Quantum free energy of a well with a radial sextic term at T = 1/3

With ħ and Boltzmann's constant 1, H = (p_x² + p_y²)/2 + V on the whole plane, and V = (1/2)x² − y² + (1/2)(x² + y²)³. Bound F = −T ln Z, where Z = tr e^(−H/T).

Bounds are rounded outwards (lower ones down, upper ones up), and the gaps between them come from the printed numbers, unless stated otherwise.

Expanded, V = (1/2)x⁶ + (3/2)x⁴y² + (3/2)x²y⁴ + (1/2)y⁶ + (1/2)x² − y².

Take a Gaussian state centred at 0 with covariances [9/40, 0; 0, 11/40] in position and [10/9, 0; 0, 10/11] in momentum. By Wick, ⟨x⁶⟩ ≈ 0.17086, ⟨x⁴y²⟩ ≈ 0.041766, ⟨x²y⁴⟩ ≈ 0.051047, ⟨y⁶⟩ ≈ 0.31195, ⟨x²⟩ ≈ 0.2250 and ⟨y²⟩ ≈ 0.2750, so ⟨H⟩ ≈ 1.01010 + 0.08543 + 0.06265 + 0.07657 + 0.15598 + 0.11250 − 0.27500 ≈ 1.22823. The covariances' product has eigenvalues (n + ½)² = 1/4, 1/4, and those Bose occupations give the entropy S = Σ[(n + 1)ln(n + 1) − n ln n] = 0. Any state has ⟨H⟩ − TS ≥ F (Gibbs–Bogoliubov), so F ≤ 1.2283.

Oscillator states |n,m⟩ of frequencies 9/4 and 7/4 have ⟨H⟩ ≈ 0.10974n³ + 0.25397n²m + 0.32653nm² + 0.23324m³ + 0.29159n² + 0.58050nm + 0.51312m² + 1.8570n + 1.0603m + 1.2278, whose lowest values are 1.228, 3.034, 3.486, 6.454, 6.986, 7.267. By Peierls's inequality their Boltzmann factors sum to at most Z, so all those with n, m ≤ 17 together give F ≤ 1.2260.

From below, V = (271/150)x² + (23/75)y² − 2744/3375 + P with P = ((1/2)x² + (1/2)y² + 14/15)(x² + y² − 14/15)² ≥ 0. Dropping P lowers every level, and leaves a harmonic well with floor −2744/3375 and ω² = 46/75, 271/75. The floor plus Σ T ln(2 sinh(ω/2T)), about −0.8130 + 0.3581 + 0.9493, gives F ≥ 0.4944.

Golden–Thompson, tr e^(A+B) ≤ tr e^A e^B, puts F above its classical value: Z ≤ (T/2π) ∫e^(−V/T). The first factor is 0.05305, and interval arithmetic puts the integral at most 5.605, so F ≥ 0.4042.

Jensen's inequality for paths about their centroid (Feynman–Hibbs) smears V with variance 1/(12T) = 1/4 into (1/2)x⁶ + (3/2)x⁴y² + (3/2)x²y⁴ + (1/2)y⁶ + (9/4)x⁴ + (9/2)x²y² + (9/4)y⁴ + (11/4)x² + (5/4)y² + 1/4. The same formula then bounds Z from below, with an integral of at least 0.20058, so F ≤ 1.5144.

Another split, picked for its gap in a larger basis, is V = (163/32)x² + (115/32)y² − 343/64 + P with P = ((1/2)x² + (1/2)y² + 7/4)(x² + y² − 7/4)². Now keep P, and let Π project on the harmonic well's states of few quanta. The levels of ΠHΠ bound F from above. Replacing P by the smaller PΠ(ΠPΠ)⁻¹ΠP (Bazley–Fox) bounds it from below, and changes only finitely many harmonic levels, so the rest sum exactly. Gaps are relative to the estimated mean energy above V's minimum, Δ ≈ 1.70.
quanta | states | F ≥ | F ≤ | gap/Δ | time
1 | 3 | 0.927 | 1.477 | 32% | <0.01 s
2 | 6 | 1.104 | 1.147 | 2.5% | <0.01 s
4 | 15 | 1.119 | 1.140 | 1.2% | <0.01 s
6 | 28 | 1.1221 | 1.1262 | 0.24% | <0.01 s
8 | 45 | 1.12356 | 1.12438 | 0.048% | 0.01 s
12 | 91 | 1.123696 | 1.123775 | 0.0046% | 0.03 s
16 | 153 | 1.123727 | 1.123740 | 0.00076% | 0.06 s
22 | 276 | 1.1237294 | 1.1237307 | 7.6×10⁻⁵% | 0.2 s
With 28 states the first levels lie in [1.127, 1.132], [2.54, 2.57], [3.22, 3.24], [4.79, 4.84], [5.06, 5.10], [5.98, 6.01]. With the first split, 45 states would leave an unrounded gap of 6.1% of Δ.

These are the bounds on F over a range of temperatures, with each simple method's parameters chosen anew.
T | harmonic: F ≥ | classical: F ≥ | 276 states | Gaussian: F ≤ | Peierls: F ≤ | Hibbs: F ≤
2/3 | 0.297 | 0.485 | [1.024, 1.025] | 1.166 | 1.157 | 1.137
1/3 | 0.494 | 0.404 | [1.123, 1.124] | 1.229 | 1.226 | 1.515
1/6 | 0.526 | 0.173 | [1.128, 1.129] | 1.229 | 1.228 | 3.827
1/12 | 0.528 | −0.062 | [1.129, 1.130] | 1.229 | 1.228 | 24.271